Bounds on the spin states of a dimer of corner-sharing t₂g ions with five electrons

The cluster has six orbitals and five electrons, with model parameters in eV:
- ions A and B: orbitals xz, yz and xy at ε = 0, with xz raised by 1; U = 2.5, J = 0.5
Each atom has Σ εᵢnᵢ + U Σ nᵢ↑nᵢ↓, plus Kanamori's (U − 5J/2)nᵢnⱼ − 2J Sᵢ·Sⱼ + J(c†ᵢ↑c†ᵢ↓cⱼ↓cⱼ↑ + h.c.) for each pair of its orbitals. The hopping −t Σσ (c†ᵢσ cⱼσ + h.c.) has t = 0.7 for A(xz)–B(xz) and A(yz)–B(yz).

E(S) is this finite model's lowest energy with total spin S, measured from 5 eV, the rounded minimum without hopping. Which spin is lowest, and how much of the Hilbert space does a proof need?

Bounds are rounded outwards (lower ones down, upper ones up, after a tiny safety margin that can shift even round values). Differences and percentages come from the printed numbers.

Write n(s) for an atom with n electrons and spin s. The atomic multiplets used below are
- A and B: 1(1/2) at 0; 2(1) at 1 and 2; 2(0) at 2 and 3; 3(3/2) at 4; 3(1/2) at 4.882, 5.5 and 7.118; 4(1) at 9.5; 4(0) at 10.5

Sort the states of spin S into classes by the multiplet on each atom, merging classes that differ by a symmetry of the bond pattern. If a state's parts have lengths xₖ, then ⟨H⟩ ≥ Σ fₖxₖ² − 2Σ τₖₗxₖxₗ, where fₖ is class k's atomic energy and τₖₗ, for l < k, is the norm of the hopping between two classes. So this comparison matrix's lowest eigenvalue bounds E(S) from below. H also conserves the parity of the electron count in each of {A(xz), B(xz)}, {A(yz), B(yz)}, A(xy) and B(xy), so each parity sector can have its own matrix, and E(S) is at least the least of their bounds. Numerically a lowest state lies in (odd, even, odd, odd) for S = 1/2, 3/2 and 5/2. There the matrix has nine classes for S = 1/2, six classes for S = 3/2 and one class for S = 5/2. Hopping within a class lowers f by the amount shown.

class | A B | f | τ to earlier rows, S = 1/2 | τ to earlier rows, S = 3/2 | τ to earlier rows, S = 5/2 | x² at the bound, S = 3/2 | true weight
1 | 3(3/2) 2(1) | 0 | 0.233 within | 0.467 within | 0.700 within | 0.625 | 0.769
2 | 3(3/2) 2(0) | 1 | no such state | – | no such state | 0.064 | 0.033
3 | 3(1/2) 2(1) | 1.5 | 0.660 to 1, 0.233 within | 0.522 to 1, 0.700 to 2, 0.467 within | no such state | 0.164 | 0.065
4 | 3(1/2) 2(1) | 1.882 | 0.787 to 1, 0.278 to 3, 0.0185 within | 0.622 to 1, 0.482 to 2, 0.556 to 3, 0.0369 within | no such state | 0.106 | 0.097
5 | 3(1/2) 2(0) | 2.5 | 0.700 to 3, 0.482 to 4, 0.700 within | no such state | no such state | – | –
6 | 3(1/2) 2(0) | 2.882 | 0.834 to 3, 0.0320 to 4, 0.482 to 5, 0.0185 within | no such state | no such state | – | –
7 | 3(1/2) 2(1) | 4.118 | 0.186 to 1, 0.0657 to 3, 0.0783 to 4, 0.114 to 5, 0.136 to 6, 0.332 within | 0.147 to 1, 0.114 to 2, 0.131 to 3, 0.157 to 4, 0.663 within | no such state | 0.004 | 0.002
8 | 4(1) 1(1/2) | 4.5 | 0.808 to 1, 0.286 to 3, 0.341 to 4, 0.495 to 5, 0.590 to 6, 0.0804 to 7 | 0.639 to 1, 0.495 to 2, 0.572 to 3, 0.681 to 4, 0.161 to 7 | no such state | 0.037 | 0.034
9 | 3(1/2) 2(0) | 5.118 | 0.197 to 3, 0.136 to 4, 0.114 to 5, 0.0783 to 6, 0.574 to 7, 0.139 to 8, 0.332 within | no such state | no such state | – | –
10 | 4(0) 1(1/2) | 5.5 | 0.857 to 3, 0.590 to 4, 0.495 to 5, 0.341 to 6, 0.139 to 7, 0.0804 to 9 | no such state | no such state | – | –

With their entries unrounded, the matrices' lowest eigenvalues are at least −1.161, −1.159 and −0.701. Next, keep all states below a cut in f. Alone they give an upper bound. Keeping their coupling to the rest, whose own block is replaced by floors from its comparison matrix, gives a lower bound. For S = 3/2 the cuts keep 6, 48 and 82 of 84 states. The last row is a verified diagonalization, and the others took 0.7 s in all.

method | E(1/2) | E(3/2) | E(5/2)
classes by charge alone | ≥ −1.235 | ≥ −1.039 | ≥ −0.701
classes by multiplet | ≥ −1.331 | ≥ −1.222 | ≥ −0.701
classes by multiplet and parity | ≥ −1.161 | ≥ −1.159 | ≥ −0.701
cut at 1 eV | [−1.161, −0.233] | [−1.159, −0.466] | [−0.701, −0.699]
cut at 3 eV | [−0.905, −0.697] | [−0.956, −0.764] | [−0.701, −0.699]
cut at 6 eV | [−0.901, −0.900] | [−0.952, −0.951] | [−0.701, −0.699]
all states | [−0.9003, −0.9002] | [−0.9519, −0.9518] | [−0.7001, −0.6999]

For S = 3/2 the multiplet bound in the sector shown misses the last row's upper end by 0.2072 eV, or 22% of |E(3/2)|, which measures the gain from hopping. Making the true state's couplings between classes all negative changes nothing, so the slack comes from its parts not attaining the norms and floors. Finer classes needn't help: for S = 1/2 and 3/2, splitting the charge classes by multiplet lowers the bound. The ground state is a quartet, and the doublet is 51.5 to 51.7 meV higher. Given its upper bound, the rows down to the cut at 3 eV already exclude the other spins shown.

With every hopping scaled, the bound by multiplet and parity and a numerical eigenvector give these brackets.

factor | E(1/2) | E(3/2) | E(5/2) | width/|E(3/2)|
0.25 | [−0.1094, −0.1059] | [−0.1508, −0.1466] | [−0.17501, −0.17499] | 2.9%
0.5 | [−0.333, −0.301] | [−0.388, −0.353] | [−0.35001, −0.34999] | 9.9%
1.5 | [−2.343, −1.680] | [−2.167, −1.750] | [−1.05001, −1.04999] | 24%
2 | [−3.670, −2.562] | [−3.265, −2.658] | [−1.40001, −1.39999] | 23%